Limits on short-range order in an alloy on the breathing kagome lattice

The infinite breathing kagome lattice has sites (0,0), (2,0), (0,2), repeated with periods (5,0) and (0,5), with metric R² = x² + xy + y². A fraction θ of the sites hold solute atoms (n = 1), and the rest host atoms (n = 0). Each symmetry class of pairs has a mean P = ⟨nᵢnⱼ⟩ and a Warren–Cowley parameter α = (P − θ²)/(θ − θ²).

class | R² | example | pairs per site
1 | 4 | (0,0) to (2,0) | 1
2 | 9 | (−3,0) to (0,0) | 1
3 | 19 | (−3,0) to (0,2) | 2
4 | 25 | (0,0) to (5,0) | 2

Bound α₄ from both sides, over all arrangements with (θ, α₁, α₂, α₃) = (1/5, 0.7, 0.4, 0.3), (1/5, −0.1, 0.2, −0.25), (1/4, −0.3, −0.3, 0.3), (1/4, 0.2, 0.25, 0.8) or (1/4, −0.2, −0.3, −0.25).

An inequality that holds in every state of a small cluster can be averaged over all the cluster's symmetry images. That makes it a linear constraint on the moments (θ, P₁, P₂, P₃, P₄) in any configuration, periodic or not. Below, a, b, c, … are the values on a cluster's sites, in order, and brackets give the classes of their pairs. Coexisting domains of periodic structures attain any weighted mean of their moments.

For (1/5, 0.7, 0.4, 0.3), P = (1 + 4α)/25.
Trivially P₁ ≥ 0, so α₁ ≥ −1/4. Let I be solute atoms only at (7,−5), (0,0), (7,0), (7,5), (0,7), with periods (15,0), (0,15) (27-site cell), with moments (5/27, 0, 0, 0, 0). Let II be solute atoms only where x + y ≡ 0 mod 5 (3-site cell), with moments (1/3, 0, 0, 0, 1/3). The mixture (9/10) I + (1/10) II attains it.
On the pair a (0,0), b (2,0) [in class 1], L₁ = ⟨b(1−a)⟩ = θ − P₁ ≥ 0.
P₁ = θ − L₁ ≤ 1/5, so α₁ ≤ 1. Let III be the pure host, with moments (0, 0, 0, 0, 0). Let IV be the pure solute, with moments (1, 1, 1, 1, 1). The mixture (4/5) III + (1/5) IV attains it.

Now fix α₁ = 0.7, so that P₁ = 19/125.
Trivially P₂ ≥ 0, so α₂ ≥ −1/4. Let V be solute atoms only where x − y ≡ 0, 2, 13 mod 15 (9-site cell), with moments (1/3, 1/3, 0, 0, 0). The mixture (178/625) III + (162/625) I + (57/125) V attains it.
On (−3,0), (0,0) [in class 2], L₂ = ⟨a(1−b)⟩ = θ − P₂ ≥ 0.
P₂ = θ − L₂ ≤ 1/5, so α₂ ≤ 1. Let VI be solute atoms only where x − y ≡ 0 mod 3 (9-site cell), with moments (1/3, 0, 1/3, 0, 0). The mixture (88/125) III + (18/125) VI + (19/125) IV attains it.

Now fix α₂ = 0.4, so that P₁ = 19/125 and P₂ = 13/125.
On the triangle a (−3,0), b (0,0), c (0,2) [bc in class 1; ab in 2; ac in 3], the integer N = a−b+c has ⟨N⟩ = θ and ⟨N²⟩ = 3θ − 2P₁ − 2P₂ + 2P₃, so N(N−1) ≥ 0 gives L₃ = θ − P₁ − P₂ + P₃ ≥ 0.
P₃ = P₁ + P₂ + L₃ − θ ≥ 7/125, so α₃ ≥ 1/10. The mixture (64/125) III + (18/125) VI + (36/125) V + (7/125) IV attains it.
On the sites of L₃, (a+b−c)(a+b−c−1) ≥ 0 gives L₄ = θ − P₁ + P₂ − P₃ ≥ 0.
P₃ = θ − P₁ + P₂ − L₄ ≤ 19/125, so α₃ ≤ 7/10. Let VII be host atoms only where x − y ≡ 0, 7, 8 mod 15 (9-site cell), with moments (2/3, 1/3, 1/3, 2/3, 1/3). The mixture (82/125) III + (18/125) V + (18/125) VII + (7/125) IV attains it.

Now fix α₃ = 0.3, so that P₁ = 19/125, P₂ = 13/125 and P₃ = 11/125.
On (−3,0), (0,0), (2,0) [bc in 1; ab in 2; ac in 4], (a−b+c)(a−b+c−1) ≥ 0 gives L₅ = θ − P₁ − P₂ + P₄ ≥ 0.
P₄ = P₁ + P₂ + L₅ − θ ≥ 7/125, so α₄ ≥ 1/10. Let VIII be solute atoms only at (−3,0), (0,0), (0,2), (5,2), (−3,5), (5,5), with periods (10,0), (0,10) (12-site cell), with moments (1/2, 1/4, 1/4, 1/4, 0). The mixture (72/125) III + (6/125) VI + (24/125) V + (16/125) VIII + (7/125) IV attains it.
On (0,0), (5,0), (0,2) [ac in 1; bc in 3; ab in 4], (b+c−a)(b+c−a−1) ≥ 0 gives L₆ = θ − P₁ + P₃ − P₄ ≥ 0.
P₄ = θ − P₁ + P₃ − L₆ ≤ 17/125, so α₄ ≤ 3/5. Let IX be solute atoms only where y ≡ 0 mod 10 (6-site cell), with moments (1/3, 1/6, 1/6, 0, 1/6). Let X be solute atoms only where y ≡ 0 mod 2 (6-site cell), with moments (1/2, 1/2, 1/6, 1/6, 1/6). Let XI be host atoms only where x + y ≡ 0 mod 5 (3-site cell), with moments (2/3, 1/3, 1/3, 1/3, 2/3). The mixture (79/125) III + (12/125) IX + (18/125) X + (12/125) XI + (4/125) IV attains it. These bounds on α₄ span 40% of a lone pair's range, −1/4 to 1. They rule out α₄ = 0.

For (1/5, −0.1, 0.2, −0.25), P = (1 + 4α)/25, so P₁ = 3/125, P₂ = 9/125 and P₃ = 0.
Trivially P₄ ≥ 0, so α₄ ≥ −1/4. The mixture (94/625) III + (351/625) I + (27/125) VI + (9/125) V attains it.
On (0,−3), (−5,0), (0,0) [ac in 2; ab in 3; bc in 4], (a+b−c)(a+b−c−1) ≥ 0 gives L₇ = θ − P₂ + P₃ − P₄ ≥ 0.
P₄ = θ − P₂ + P₃ − L₇ ≤ 16/125, so α₄ ≤ 11/20. The mixture (2/5) III + (39/125) II + (18/125) VI + (18/125) IX attains it. These bounds on α₄ span 64% of a lone pair's range, −1/4 to 1.

For (1/4, −0.3, −0.3, 0.3), P = (1 + 3α)/16, so P₁ = 1/160, P₂ = 1/160 and P₃ = 19/160.
Trivially P₄ ≥ 0, so α₄ ≥ −1/3. Let XII be solute atoms only at (−3,−5), (5,−5), (0,0), (−5,2), (5,2), (−3,5), with periods (15,0), (0,15) (27-site cell), with moments (2/9, 0, 0, 1/18, 0). Let XIII be solute atoms only where x − y ≡ 0, 7, 8 mod 15 (9-site cell), with moments (1/3, 0, 0, 1/3, 0). Let XIV be solute atoms only at (0,0), (0,2), (5,2), (5,5), with periods (10,0), (0,10) (12-site cell), with moments (1/3, 1/12, 1/12, 1/12, 0). The mixture (27/80) I + (3/10) XII + (23/80) XIII + (3/40) XIV attains it.
On the sites of L₇, (a−b+c)(a−b+c−1) ≥ 0 gives L₈ = θ + P₂ − P₃ − P₄ ≥ 0.
P₄ = θ + P₂ − P₃ − L₈ ≤ 11/80, so α₄ ≤ 2/5. The mixture (43/160) III + (3/8) II + (27/80) XIII + (3/160) XI attains it. These bounds on α₄ span 55% of a lone pair's range, −1/3 to 1.

For (1/4, 0.2, 0.25, 0.8), P = (1 + 3α)/16, so P₁ = 1/10, P₂ = 7/64 and P₃ = 17/80.
On the sites of L₇, (b+c−a)(b+c−a−1) ≥ 0 gives L₉ = θ − P₂ − P₃ + P₄ ≥ 0.
P₄ = P₂ + P₃ + L₉ − θ ≥ 23/320, so α₄ ≥ 1/20. The mixture (9/20) III + (27/80) XIII + (9/320) VI + (9/80) VIII + (23/320) IV attains it.
On a (0,−3), b (−3,0), c (0,0), d (2,0), e (0,2) [cd, ce, de in 1; ab, ac, bc in 2; ad, be in 3; ae, bd in 4], N = c+d+e−a−b has ⟨N⟩ = θ and ⟨N²⟩ = 5θ + 6P₁ − 2P₂ − 4P₃ − 4P₄, so N(N−1) ≥ 0 gives L₁₀ = 2θ + 3P₁ − P₂ − 2P₃ − 2P₄ ≥ 0.
P₄ = (2θ + 3P₁ − P₂ − 2P₃ − L₁₀)/2 ≤ 17/128, so α₄ ≤ 3/8. Let XV be solute atoms only where 4x + y ≡ 0, 2, 5, 13, 17, 18 mod 20 (12-site cell), with moments (1/2, 1/6, 1/3, 1/4, 1/3). The mixture (309/640) III + (207/640) XIII + (9/160) XV + (9/128) XI + (43/640) IV attains it. These bounds on α₄ span 24% of a lone pair's range, −1/3 to 1. They rule out α₄ = 0.

For (1/4, −0.2, −0.3, −0.25), P = (1 + 3α)/16, so P₁ = 1/40, P₂ = 1/160 and P₃ = 1/64.
On the sites of L₁₀, N = a+b+c+d+e has ⟨N⟩ = 5θ and ⟨N²⟩ = 5θ + 6P₁ + 6P₂ + 4P₃ + 4P₄, so (N−1)(N−2) ≥ 0 gives L₁₁ = 1 − 5θ + 3P₁ + 3P₂ + 2P₃ + 2P₄ ≥ 0.
P₄ = (5θ + L₁₁ − 1 − 3P₁ − 3P₂ − 2P₃)/2 ≥ 1/16, so α₄ ≥ 0. Let XVI be solute atoms only where 3x + y ≡ 0, 7 mod 15 (9-site cell), with moments (2/9, 0, 0, 0, 1/18). Let XVII be solute atoms only where 2x − y ≡ 0, 4, 18, 20, 28, 34 mod 35 (21-site cell), with moments (2/7, 1/7, 0, 0, 0). The mixture (111/160) XVI + (21/160) XVII + (23/320) II + (9/320) XIII + (3/40) XIV attains it.
On a (0,−3), b (−3,0), c (0,0), d (2,0) [cd in 1; ab, ac, bc in 2; ad in 3; bd in 4], N = a+b+c−d has ⟨N⟩ = 2θ and ⟨N²⟩ = 4θ − 2P₁ + 6P₂ − 2P₃ − 2P₄, so N(N−1) ≥ 0 gives L₁₂ = θ − P₁ + 3P₂ − P₃ − P₄ ≥ 0.
P₄ = θ − P₁ + 3P₂ − P₃ − L₁₂ ≤ 73/320, so α₄ ≤ 53/60. Let XVIII be solute atoms only at (0,−13), (0,−5), (2,−5), (−5,0), (−3,0), (0,0), (2,0), (−5,2), (0,2), (−5,5), (−3,5), (2,5), (−5,7), (0,7), (0,15), with periods (10,10), (−10,20) (36-site cell), with moments (5/12, 1/3, 1/12, 1/6, 1/6). The mixture (43/160) III + (207/320) II + (3/320) XIII + (3/40) XVIII attains it. These bounds on α₄ span 66% of a lone pair's range, −1/3 to 1.

The searches whose results were kept took 0.07 s, with candidate clusters and inequalities already listed.